Free energy of edge covers on the square lattice

Each edge of the infinite square lattice is empty (0) or carries a bond (1). A vertex has Boltzmann weight 1 with one bond or four bonds; 2 with two bonds in line or two bonds at a right angle; 3 with three bonds; and is otherwise forbidden. Bound κ = lim Z^(1/N), where Z sums these weights on a rectangle of N vertices, with the outgoing edges free. The free energy per vertex is −kT ln κ.

Bounds are rounded outwards (lower ones down, upper ones up), and the gaps between them come from the printed numbers.

Let λₙ and μₙ be the growth factors of Z per row on an open strip and on a cylinder, with rows of n vertices. Building Z column by column instead uses a matrix S that is symmetric, because the weights are mirror symmetric. Rayleigh's principle for S, with half of a strip as trial vector, gives κ^(n−m) ≥ λₙ/λₘ for even m < n, and tr Sⁿ gives κⁿ ≤ μₙ for even n (Calkin–Wilf).

Each growth factor is the top eigenvalue of a transfer matrix T, in which a row stands for the n edges that lead to the next. Rows equivalent under spatial symmetry form one class. Entry (i, j) sums the weights of all rows of class j that can follow one of class i. Rows that are forbidden, or that nothing can follow, are left out.

With no vertices a row is one free edge, so λ₀ = 2.
Strip of 1, on 0, 1: T = [4 8; 8 9], so λ₁ = (13 + √281)/2 ≈ 14.882.
Strip of 2, on 00, 01, 11: T = [10 36 34; 18 51 35; 34 70 41] has the characteristic factor x³ − 102x² − 1243x + 3434, so λ₂ ≈ 112.75.
Cylinder of 2, joined both ways round, on 00, 01, 11: T = [6 20 18; 10 26 17; 18 34 23] has the characteristic factor x³ − 55x² − 210x + 664, so μ₂ ≈ 58.401.
Strip of 3, on 000, 001, 010, 011, 101, 111: T = [24 88 40 152 80 144; 44 123 76 223 77 149; 40 152 29 126 144 133; 76 223 63 212 149 161; 80 154 144 298 72 153; 144 298 133 322 153 186] maps (7, 9, 8, 11, 11, 15) to (5992, 7558, 6845, 9429, 9463, 12769), so 7558/9 ≤ λ₃ ≤ 9463/11. Numerically, λ₃ ≈ 852.68.
Cylinder of 3, on 000, 001, 011, 111: T = [14 72 126 76; 24 103 148 71; 42 148 180 79; 76 213 237 90] maps (26, 30, 38, 51) to (11188, 12959, 16401, 21962), so 11188/26 ≤ μ₃ ≤ 12959/30. Numerically, μ₃ ≈ 431.37.
Strip of 4, on 0000, 0001, 0010, 0011, 0101, 0110, 0111, 1001, 1011, 1111: T = [58 212 196 372 356 170 644 194 676 610; 106 297 364 531 509 322 943 189 676 631; 98 364 245 483 455 143 570 338 897 567; 186 531 483 809 620 301 930 351 988 685; 178 509 455 620 732 269 842 325 897 581; 170 644 286 602 538 157 630 610 1134 637; 322 943 570 930 842 315 993 631 1266 728; 194 378 676 702 650 610 1262 185 676 653; 338 676 897 988 897 567 1266 338 988 704; 610 1262 1134 1370 1162 637 1456 653 1408 845] maps (7, 9, 8, 11, 10, 10, 14, 11, 14, 19) to (45438, 57212, 52244, 71782, 65257, 66355, 89500, 72064, 89784, 121094), so 57212/9 ≤ λ₄ ≤ 66355/10. Numerically, λ₄ ≈ 6449.5.
Cylinder of 4, on 0000, 0001, 0011, 0101, 0111, 1111: T = [34 232 408 196 712 322; 58 348 534 253 794 301; 102 534 757 304 958 339; 98 506 608 372 846 275; 178 794 958 423 1123 356; 322 1204 1356 550 1424 431] maps (19, 22, 28, 25, 35, 47) to (62128, 71972, 91945, 81853, 114286, 154421), so 114286/35 ≤ μ₄ ≤ 154421/47. Numerically, μ₄ ≈ 3274.5.

Each eigenvalue lies between a Rayleigh quotient and the largest ratio (Tv)ᵢ/vᵢ of a positive vector (Collatz–Wielandt), and what follows uses those enclosures unrounded, or the exact values. The table takes the best m, and gives the least gap so far in ln κ over the estimated entropy, Δ ≈ 1.24 per vertex.
n | m | κ ≥ | κ ≤ | gap/Δ | time
1 | 0 | 7.4407 | – | – | <0.01 s
2 | 0 | 7.5084 | 7.6421 | 1.4% | <0.01 s
3 | 2 | 7.5622 | – | 0.85% | <0.01 s
4 | 2 | 7.5630 | 7.5647 | 0.018% | <0.01 s
5 | 4 | 7.56369 | – | 0.011% | <0.01 s
6 | 4 | 7.563702 | 7.563727 | 0.00027% | <0.01 s
7 | 6 | 7.563709 | – | 0.00019% | <0.01 s
8 | 6 | 7.56371007 | 7.56371051 | 4.7×10⁻⁶% | <0.01 s
9 | 8 | 7.56371015 | – | 3.8×10⁻⁶% | <0.01 s
10 | 8 | 7.5637101578 | 7.5637101671 | 9.9×10⁻⁸% | 0.01 s

Parity matters here: λ₂/λ₁ = 7.577 exceeds κ and μ₃^(1/3) = 7.5558 is below κ. The trial vector may also weight the states 0, 1 along each side of the strip: (3, 4) lifts √(λ₂/λ₀) from 7.5084 to 7.5607, and (4, 5) lifts √(λ₄/λ₂) from 7.5630763 to 7.5637056.

Altogether 2.0233618314 ≤ ln κ ≤ 2.0233618327. With all weights raised to the powers 1 ∓ 0.0001, μ₁₀ gives κ ≤ 7.5631164355 and κ ≤ 7.5643039573. As ln κ is convex in that power, chords to κ ≥ 7.5637101578 bound its slope, the mean log weight per vertex: 0.784992 ≤ ⟨ln w⟩ ≤ 0.785033. So the entropy has 1.238328 ≤ ln κ − ⟨ln w⟩ ≤ 1.238370.